Positive kernels for the spin-½ chain with Ising couplings (2/3)^(r − 1), a transverse field and short-range Ising bonds

Each site n ∈ ℤ has a spin Sₙ of length ½ (ħ = 1), and

H = Σₙ Σᵣ J(r) SˣₙSˣₙ₊ᵣ + Σₙ [−0.75 Sᶻₙ − 0.5 SˣₙSˣₙ₊₁],

with J(r) = (2/3)^(r − 1) for every r ≥ 1. Bound the ground-state energy per site, e, with no cut-off on the range.

Bounds are rounded outwards (lower ones down, upper ones up), and each term of a lower bound, such as the self-energy, is rounded down. Gaps and percentages come from the printed numbers.

For a block of ℓ adjacent spins with total spin T, let Q(ℓ) = (Tˣ)² ≥ 0. Summed over positions, it holds each pair at distance r < ℓ with weight 2(ℓ − r), and each (Sˣₙ)² with weight ℓ. Since J = 1, 2/3, 4/9, 8/27, 16/81, 32/243, … is convex, the numbers a(ℓ) = [J(ℓ − 1) − 2J(ℓ) + J(ℓ + 1)]/2 are positive: a(4) = 2/81, a(5) = 4/243, a(6) = 8/729, a(7) = 16/2187, …. Per site, the sum of a(ℓ)Q(ℓ) over ℓ ≥ 4 is ½G(0) (Sˣₙ)² + Σᵣ G(r) SˣₙSˣₙ₊ᵣ, where G equals J for r ≥ 3 and continues inwards along a straight line, G(2) = 16/27, G(1) = 20/27 and G(0) = 8/9. G is called a positive kernel because this operator is nonnegative. Odd blocks have half-integer spin and Q ≥ 1/4, so it is even at least (1/4)[a(5) + a(7) + …] ≥ 0.0074.

Taking that operator out of H leaves J − G = 7/27 at r = 1 and 2/27 at r = 2, the short-range terms, and the self-energy −(4/9) (Sˣₙ)² = −1/9. Apart from that constant, this is the sum of the translates of

K = −(13/108) (Sˣ₁Sˣ₂ + Sˣ₂Sˣ₃) + (2/27) Sˣ₁Sˣ₃ − (1/4) (Sᶻ₁ + Sᶻ₂ + Sᶻ₃),

and so at least K's lowest level per site. The sectors of K begin at −0.37892 for even parity of the number of steps down from all spins up and −0.160 for odd. So e ≥ −0.379 − 0.1112 + 0.0074 = −0.4828.

A matrix-product state of bond dimension 24, with blocks of over 49 spins bounded piecewise by Cauchy–Schwarz, gives e ≤ −0.398. It has ⟨Q(4)⟩ = 0.75, ⟨Q(5)⟩ = 0.87, ⟨Q(6)⟩ = 0.98, ⟨Q(7)⟩ = 1.10 and ⟨Q(12)⟩ = 1.69. Its Σ a(ℓ)[⟨Q(ℓ)⟩ − min Q(ℓ)] over 4 ≤ ℓ ≤ 49 is 0.0655, which is 77% of the gap from −0.398 down to −0.4828.

Using only blocks with ℓ ≥ 6 gives G(0), …, G(4) ≈ 0.5267, 0.4609, 0.3951, 0.3292, 0.2634, so J − G ≈ 0.5391, 0.2716, 0.1152, 0.0329. Sharing each remaining term unevenly among its copies on five spins gives

K = 0.007 Sˣ₁Sˣ₂ + 0.01255 Sˣ₂Sˣ₃ + 0.01255 Sˣ₃Sˣ₄ + 0.007 Sˣ₄Sˣ₅ + 0.135 Sˣ₁Sˣ₃ + 0.0016 Sˣ₂Sˣ₄ + 0.135 Sˣ₃Sˣ₅ + 0.0576 Sˣ₁Sˣ₄ + 0.0576 Sˣ₂Sˣ₅ + 0.0329 Sˣ₁Sˣ₅ − 0.226 Sᶻ₁ − 0.298 Sᶻ₃ − 0.226 Sᶻ₅.

The sectors of K begin at −0.38113 for even parity and −0.38113 for odd. So e ≥ −0.3812 − 0.0659 (self-energy) + 0.0032 (odd blocks) − 0.0001 (rounding of the couplings) = −0.444.

Below, couplings that fit in a cluster are bounded by minimizing over density matrices with equal left and right marginals. The longer ones are each set to their least value, −0.25 J(r), or absorbed in a kernel that equals J at those distances. It is the straight line, or an optimized one that may hold any squares of weighted sums of 25 adjacent spins and reweight the odd blocks. A gap is the distance to −0.398 as a fraction of |e| ≈ 0.398.

spins | ΣJ beyond the cluster | bond by bond | gap | straight line | gap | optimized | gap | its time
3 | 1.3 | −0.752 | 89% | −0.4825 | 21% | −0.463 | 16% | 0.1 s
4 | 0.89 | −0.644 | 62% | −0.457 | 15% | −0.445 | 12% | 0.1 s
5 | 0.59 | −0.567 | 42% | −0.444 | 12% | −0.434 | 9.0% | 0.1 s
6 | 0.40 | −0.513 | 29% | −0.431 | 8.3% | −0.425 | 6.8% | 0.2 s
7 | 0.26 | −0.475 | 19% | −0.422 | 6.0% | −0.418 | 5.0% | 1 s

Altogether −0.418 ≤ e ≤ −0.398. The lower bound comes from the table's optimized entry for seven spins, by a separate certificate that is not printed. On seven spins the optimized kernel leaves a gap of 0.020, 3.9 times smaller than the 0.077 from bounding far bonds one by one. The kernels there, and the uncertified means of SˣₙSˣₙ₊ᵣ, are:

r | J | straight-line G | optimized G | mean with the optimized G | in the trial state
0 | – | 0.293 | 0.203 | – | –
1 | 1.0 | 0.263 | 0.169 | −0.007 | −0.012
2 | 0.67 | 0.234 | 0.148 | −0.030 | −0.035
3 | 0.44 | 0.205 | 0.136 | −0.018 | −0.017
4 | 0.30 | 0.176 | 0.128 | −0.018 | −0.003
5 | 0.20 | 0.146 | 0.110 | −0.030 | 0.001
6 | 0.13 | 0.117 | 0.096 | −0.007 | 0.001